Testing a bound from the variance for an inverse-square-plus-cubic potential in two dimensions

A particle in two dimensions has H = −∇² + V with V = 2r³ + 8/r² (ħ²/2m = 1). E₀ is its lowest energy with angular momentum ℓ = 1. Writing ψ = re^(iθ)f(r) makes f a radial function in 4 dimensions, with ∇²f = f″ + 3f′/r and weight r³. The state f = (1 − r)φ with φ = r² e^(−3r) has mean energy η and variance σ². Let C = η − σ. Prove or refute the claim E₀ ≥ C.

Bounds are rounded outwards (lower ones down, upper ones up), and in the proof C is rounded towards E₀. Gaps and percentages come from the rounded numbers as printed.

For f = (1 − r)φ with φ = r² e^(−3r), (H − 26)f = (−2r⁴ + 2r³ + 35r − 62 + 28/r)φ. Averaging over the normalized φ², ⟨rⁿ⁺¹⟩/⟨rⁿ⟩ = (n + 8)/6, so ⟨1/r²⟩ = 6/7, ⟨1/r⟩ = 6/7, ⟨r⟩ = 4/3, ⟨r²⟩ = 2, ⟨r³⟩ = 10/3, ⟨r⁴⟩ = 55/9, ⟨r⁵⟩ = 110/9, ⟨r⁶⟩ = 715/27, ⟨r⁷⟩ = 5005/81 and ⟨r⁸⟩ = 25025/162. Then
  ‖f‖² = ⟨r² − 2r + 1⟩ = 2 − 8/3 + 1 = 1/3
  (f, (H − 26)f) = ⟨2r⁵ − 4r⁴ + 2r³ − 35r² + 97r − 90 + 28/r⟩ = 220/9 − 220/9 + 20/3 − 70 + 388/3 − 90 + 24 = 0
  ‖(H − 26)f‖² = ⟨4r⁸ − 8r⁷ + 4r⁶ − 140r⁵ + 388r⁴ − 360r³ + 1337r² − 4340r + 5804 − 3472/r + 784/r²⟩ = 50050/81 − 40040/81 + 2860/27 − 15400/9 + 21340/9 − 1200 + 2674 − 17360/3 + 5804 − 2976 + 672 = 6224/81
so η = 26 and σ² = (6224/81)/(1/3) = 6224/27. So C = 26 − √(6224/27) = 26 − 4√1167/9 < 10.82. Some point of the spectrum lies within σ of η, but it need not be the lowest.

For real W(r), integrating ‖f′ + Wf‖² by parts gives H = A†A + U, with A = d/dr + W and U = V + div W − W², where div W = W′ + 3W/r (it is enough to treat f that vanish near r = 0). As A†A ≥ 0, E₀ ≥ inf U, and a number lies under U if the difference can be written with no negative term. With W = ar, U = 2r³ − a²r² + 4a + 8/r², and inf U is largest near a = 1.15. For W = r,
  div W = 4 and W² = r²
  U = 2r³ − r² + 4 + 8/r²
  r²(U − 45/4) = 2r⁵ − r⁴ − 29r²/4 + 8 = r(r − 4/3)²(2r² + 13r/3 + 8) + (512/81)(r − 9/8)² + 19r²/324 ≥ 0
so E₀ ≥ 45/4 = 11.25. That exceeds C, so the claim is true here.

Upper bound. The mean energy of any trial state is at least E₀. The state f = r² e^(−a²r²/2) has ⟨rⁿ⁺²⟩/⟨rⁿ⟩ = (n + 8)/(2a²) and ⟨r⟩ = 35√π/(32a), and kinetic energy 4a²/3. So ⟨H⟩ = 4a²/3 + 315√π/(32a³) + 8a²/3, which has a minimum near a = 1.46, and a = 23/16 gives E₀ ≤ 529/192 + 40320√π/12167 + 529/96 < 14.14.

So 11.25 ≤ E₀ ≤ 14.14, a gap of 57% of the height above the bottom of the well (5.10). Numerically (uncertified) E₀ ≈ 14.109. On the same scale the lower bound misses it by 56%, and the upper by 0.61%. C ≈ 10.817 lies below the numerical E₀ by 65% of that scale. The next level in this sector is near 23.5, against η ≈ 26.0.